Two atoms in a one-dimensional trap with a point barrier

Atoms A and B of masses 6 and 1 move on a continuous line, each in a harmonic trap with ħ = ω = 1, at whose centre sits a fixed point barrier C. Pairs repel by gδ(x − x′), with g(AB) = 10, g(AC) = 3 and g(BC) = 3. E is the lowest level of even parity.

Bounds are rounded outwards (lower ones down, upper ones up). Gaps come from the printed numbers.

In mass-scaled coordinates this is a plane oscillator, where a pair of reduced mass μ makes a δ line of strength γ = g√μ: 10√(6/7) = 9.2582 for AB, 3√6 = 7.3485 for AC and 3√1 = 3.0000 for BC. Each ordering fills a wedge of angle φ, with cos²φ = (6/7) × 6/6² = 1/7 (67.792°) for BAC, cos²φ = (6/7) × 1/1² = 6/7 (22.208°) for ABC and φ = 90° for ACB. Free levels are 1, 3, 3, 3, 5, 5, 5, 5, …, and hard cores on all three pairs give 1 + 180°/90.000° in ACB, so 1 ≤ E ≤ 3.

In the free state with (0, 0) quanta along and across AB, √π V = 9.2582 + 7.3485 + 3.0000 ≈ 19.607, so first order estimates 1 + 19.607/√π = 12.062, beyond even the hard-core value.

Weinstein weakens each line by letting it act on only n Hermite modes. With G their free resolvent, each negative eigenvalue of 1/γ + G(ε) is a level lifted above ε. Take ε = 2.36 and the mode exp(−x²/2), which leaves 1.86 for the motion across. On one line G = Γ(−0.68)/2Γ(−0.18) = 0.32388. Between lines √π G = Σⱼ C(2j, j) 4⁻ʲ cos²ʲφ/(2j + 1 − ε):
AB and AC: −1/1.36 + (1/14)/0.64 + (3/392)/2.64 + (5/5488)/4.64 + 0.000114/6.64 + …, so the whole series gives G = −0.35012
AB and BC: −1/1.36 + (3/7)/0.64 + (27/98)/2.64 + (135/686)/4.64 + (405/2744)/6.64 + …, so G = 0.08224
AC and BC: −1/1.36, so G = −0.41485.
On AB, AC and BC, 1/γ + G = [[0.10801 + 0.32388, −0.35012, 0.08224], [−0.35012, 0.13608 + 0.32388, −0.41485], [0.08224, −0.41485, 0.33333 + 0.32388]], with eigenvalues −0.0072, 0.445 and 1.11. Of one free level under 2.36, none can stay, so E ≥ 2.36. At 2.41, [[0.486, −0.330, 0.131], [−0.330, 0.514, −0.400], [0.131, −0.400, 0.712]] lifts zero of one, too few.

Rayleigh–Ritz with polynomials in each wedge's polar coordinates gives upper bounds. Gaps are relative to the shift from 1, about 1.78.
n | trial functions | lower | upper | gap | time
1 | hard cores | 2.36 | 3.00 | 36% | 80 ms
2 | 19 | 2.749 | 2.787 | 2.1% | 90 ms
4 | 61 | 2.7754 | 2.7800 | 0.26% | 0.14 s
8 | 127 | 2.7788 | 2.7799 | 0.062% | 0.25 s
16 | 271 | 2.77962 | 2.77990 | 0.016% | 0.70 s
32 | 433 | 2.779813 | 2.779895 | 0.0046% | 2.5 s
So 2.779813 ≤ E ≤ 2.779895. Eight modes give 2.543 without AB (whose trial ⟨V⟩ is 0.014), 2.023 without AC (whose trial ⟨V⟩ is 0.085) and 2.486 without BC (whose trial ⟨V⟩ is 0.096).

The same methods enclose the other low levels of this symmetry.
level | free | bounds (lower at n = 8) | all cores hard
second | 3 | [3.48158, 3.48170] | 1 + 180°/67.792° ≈ 3.655 in BAC
third | 3 | [4.68445, 4.68484] | 3 + 180°/90.000° ≈ 5.000 in ACB
fourth | 3 | [4.7327, 4.7360] | 1 + 360°/90.000° ≈ 5.000 in ACB
fifth | 5 | [5.45180, 5.45221] | 3 + 180°/67.792° ≈ 5.655 in BAC
sixth | 5 | [6.051920, 6.051922] | 1 + 360°/67.792° ≈ 6.310 in BAC

Scaling all couplings:
g(AB), g(AC), g(BC) | lower at n = 16 | upper
1, 0.3, 0.3 | 1.78281 | 1.78295
5, 1.5, 1.5 | 2.59669 | 2.59705
20, 6, 6 | 2.88169 | 2.88191
100, 30, 30 | 2.97411 | 2.97427